An electron in a tetragonal nanocrystal with 24 facets

In nm, the crystal is cut out by x ≤ 2, x + y ≤ 3, 2x + z ≤ 5 and x + y + 2z ≤ 5, with their images under all sign changes and the exchange of x and y. Bound the lowest eigenvalue λ of the continuum −∇² with hard walls, and the confinement energy 38.1λ/m meV for an effective mass of m = 0.04 electron masses.

Bounds are rounded outwards (lower ones down, upper ones up). Gaps, percentages and energies in meV come from the printed bounds.

facet | copies | corners | area | distance from (0, 0, 0) | copies×area/distance
x = 2 | 4 | (2, −1, −1), (2, 1, −1), (2, 1, 1), (2, −1, 1) | 4 | 2 | 8
x + y = 3 | 4 | (2, 1, −1), (1, 2, −1), (1, 2, 1), (2, 1, 1) | 2√2 | 3√2/2 | 16/3
2x + z = 5 | 8 | (2, −1, 1), (2, 1, 1), (5/3, 0, 5/3) | √5/3 | √5 | 8/3
x + y + 2z = 5 | 8 | (0, 0, 5/2), (5/3, 0, 5/3), (2, 1, 1), (1, 2, 1), (0, 5/3, 5/3) | 19√6/12 | 5√6/6 | 76/5

The volume is 32/3 + 8 + 40/9 + 190/9 = 398/9, and a ball of that volume has a lower level (Faber–Krahn), so λ ≥ 2.050. A trial state that is constant on scaled copies of the surface gives λ ≤ π²Σ(area/distance)/(3×volume) ≈ π²×31.200/(3×44.222), at most 2.322.

The section at height z or −z has the area S = 14 for 0 ≤ z ≤ 1, 25 − 10z − z² for 1 ≤ z ≤ 5/3 and 50 − 40z + 8z² for 5/3 ≤ z ≤ 5/2. By Faber–Krahn in the plane it costs at least V = (2.4048255…)²π/S, so the lowest level of −f″ + Vf is a lower bound. With each slab's least V, integrate −f″ + Vf = 1.89f downwards from f(5/2) = 0:

down to z | largest S | V ≥ | −f′/f
2.4 | 0.08000 | 227 | 16.6
2.3 | 0.3200 | 56.7 | 8.81
2.2 | 0.7200 | 25.2 | 6.04
2.1 | 1.280 | 14.1 | 4.56
2 | 2.000 | 9.08 | 3.64
1.9 | 2.880 | 6.30 | 3.00
1.8 | 3.920 | 4.63 | 2.52
1.7 | 5.120 | 3.54 | 2.15
1.6 | 6.440 | 2.82 | 1.85
1.5 | 7.750 | 2.34 | 1.60
1.4 | 9.040 | 2.00 | 1.39
1.3 | 10.31 | 1.76 | 1.21
1.2 | 11.56 | 1.57 | 1.05
1.1 | 12.79 | 1.42 | 0.905
1 | 14.00 | 1.29 | 0.775
0.9 | 14.00 | 1.29 | 0.663
0.8 | 14.00 | 1.29 | 0.566
0.7 | 14.00 | 1.29 | 0.478
0.6 | 14.00 | 1.29 | 0.399
0.5 | 14.00 | 1.29 | 0.326
0.4 | 14.00 | 1.29 | 0.257
0.3 | 14.00 | 1.29 | 0.192
0.2 | 14.00 | 1.29 | 0.130
0.1 | 14.00 | 1.29 | 0.069
0 | 14.00 | 1.29 | 0.0085

With no node and f still growing at the middle, λ ≥ 1.89. Among states even under x → −x, y → −y and z → −z, Liu's Crouzeix–Raviart bound (9222 faces) puts the first two levels above 2.01 and 6.15. Given the second, Lehmann–Goerisch turns each Ritz upper bound into a lower one, here with polynomials on 78 tetrahedra:

degree | functions | lower | upper | gap/upper | time
2 | 114 | 2.098 | 2.131 | 1.5% | 20 ms
3 | 372 | 2.1087 | 2.1108 | 0.099% | 50 ms
4 | 868 | 2.10941 | 2.10994 | 0.025% | 0.1 s
6 | 2886 | 2.109615 | 2.109694 | 0.0037% | 0.7 s

With 2.109615 ≤ λ ≤ 2.109694, the energy is 2009.40 to 2009.49 meV, of which Faber–Krahn proves 97% and the slices 90%. The lowest level that is odd under x → −x lies in [4.2960, 4.2976], by the same method, so it is 2082.4 to 2084.1 meV higher. The lowest level that is odd under z → −z lies in [4.3221, 4.3239], by the same method, so it is 2107.3 to 2109.2 meV higher.